Frustrating spins 3/2 on a 7-site fragment of the triangular lattice

All 7 sites have spin s = 3/2. H = Σ J Sᵢ·Sⱼ over 8 bonds:
J = 1 on 1–2, 1–4, 2–3, 4–5, 5–6, 6–7
J = x on 2–4, 4–6
As x rises from 0, bound the first point x* at which the ground state's total spin changes.

Bounds are rounded outwards (lower ones down, upper ones up), and the intercepts and slopes of the states' lines are rounded up. Percentages come from the printed bounds.

Write H = A + xB. For x ≤ 0, Lieb–Mattis applies to the sublattices {1,3,5,7} and {2,4,6}, of spins 4×3/2 = 6 and 3×3/2 = 9/2, so S = 3/2. Let E be the lowest energy with S = 3/2, and F that of the other 10 sectors. Certified diagonalization (0.2 s) gives, at x = 0:
S | multiplets | energy ≥ | slope ⟨B⟩ ≤
1/2 | 210 | −16.819 | 3.219
3/2 | 364 | −17.398 | 3.666
5/2 | 426 | −16.097 | 3.731
7/2 | 400 | −14.284 | 3.848
9/2 | 315 | −11.960 | 3.976
The 6 sectors left out have energy ≥ −9.111.

Split B into solvable pieces, with S(…) summing spins:
  S₄·S(2,6) ≥ −(3/2)×(3 + 1) = −6
So B ≥ −6. By Weyl, F ≥ −16.819 − 6x while E's state at x = 0 gives E ≤ −17.397 + 3.666x, so x* ≥ 0.578/9.666 ≥ 0.0597.

E and F are concave, so they lie above their chords and below their states' lines ⟨A⟩ + x⟨B⟩. The spin holds while one of E's lines is under F's chords, and has changed once one of F's lines is under E's chords. A coarse scan first finds the spin changed at x = 1, so start there.
x = 1: E ≥ −15.232 with line −14.256 − 0.974x, and F ≥ −15.261 (S = 1/2) with line −13.924 − 1.336x.
  −17.397 + 3.666x minus F's chord is −0.578 at 0 and 1.53 at 1, so x* ≥ 1×0.578/2.108 ≥ 0.27.
  −13.924 − 1.336x minus E's chord is 3.474 at 0 and −0.028 at 1, so x* ≤ 1×3.474/3.502 ≤ 1.00.
x = 0.5: E ≥ −15.772 with line −17.08 + 2.619x, and F ≥ −15.479 (S = 1/2) with line −16.436 + 1.917x.
  [0, 0.5] is safe: at worst, where two of E's lines meet at 0.317/1.047, −16.287 < −16.008.
  −17.08 + 2.619x minus F's chord is −0.2915 at 0.5 and 0.8 at 1, so x* ≥ 0.5 + 0.5×0.2915/1.0915 ≥ 0.63.
  −13.924 − 1.336x minus E's chord is 1.18 at 0.5 and −0.028 at 1, so x* ≤ 0.5 + 0.5×1.18/1.208 ≤ 0.99.
x = 0.8: E ≥ −15.22 with line −15.883 + 0.831x, and F ≥ −15.144 (S = 1/2) with line −15.273 + 0.164x.
  [0.5, 0.8] is safe: at worst, where two of E's lines meet at 1.197/1.788, −15.326 < −15.290.
  −15.883 + 0.831x minus F's chord is −0.0742 at 0.8 and 0.209 at 1, so x* ≥ 0.8 + 0.2×0.0742/0.2832 ≥ 0.85.
  −13.924 − 1.336x minus E's chord is 0.2272 at 0.8 and −0.028 at 1, so x* ≤ 0.8 + 0.2×0.2272/0.2552 ≤ 0.98.
x = 0.9: E ≥ −15.18 with line −15.129 − 0.055x, and F ≥ −15.165 (S = 1/2) with line −14.634 − 0.588x.
  [0.8, 0.9] is safe: at worst, at 0.9, −15.178 < −15.165.
  −15.129 − 0.055x minus F's chord is −0.0135 at 0.9 and 0.077 at 1, so x* ≥ 0.9 + 0.1×0.0135/0.0905 ≥ 0.914.
  −13.924 − 1.336x minus E's chord is 0.0536 at 0.9 and −0.028 at 1, so x* ≤ 0.9 + 0.1×0.0536/0.0816 ≤ 0.966.
x = 0.95: E ≥ −15.1941 with line −14.701 − 0.5189x, and F ≥ −15.2032 (S = 1/2) with line −14.2837 − 0.9677x.
  −15.129 − 0.055x minus F's chord is −0.0135 at 0.9 and 0.02195 at 0.95, so x* ≥ 0.9 + 0.05×0.0135/0.03545 ≥ 0.919.
  −14.2837 − 0.9677x minus E's chord is 0.02537 at 0.9 and −0.008915 at 0.95, so x* ≤ 0.9 + 0.05×0.02537/0.034285 ≤ 0.937.
x = 0.93: E ≥ −15.1856 with line −14.8752 − 0.3336x, and F ≥ −15.1853 (S = 1/2) with line −14.4255 − 0.8169x.
  [0.9, 0.93] is safe: at worst, at 0.93, −15.1854 < −15.1853.
  −14.8752 − 0.3336x minus F's chord is −0.000148 at 0.93 and 0.01108 at 0.95, so x* ≥ 0.93 + 0.02×0.000148/0.011228 ≥ 0.9302.
  −14.4255 − 0.8169x minus E's chord is 0.000383 at 0.93 and −0.007455 at 0.95, so x* ≤ 0.93 + 0.02×0.000383/0.007838 ≤ 0.9310.

So 0.9302 ≤ x* ≤ 0.9310. The width is 0.086% of the lower end, and Weyl's bound reached 6.4% of that end. To first order in x, S = 1/2 would cross at (−16.819 + 17.398)/(3.666 − 3.219) ≈ 1.30. Classical spins start to cant near 0.500. Further diagonalization finds a ground state with S = 1/2 at x = 0.933, 1, 1.5 and 2; S = 3/2 at x = 3; S = 9/2 at x = 5 and 10.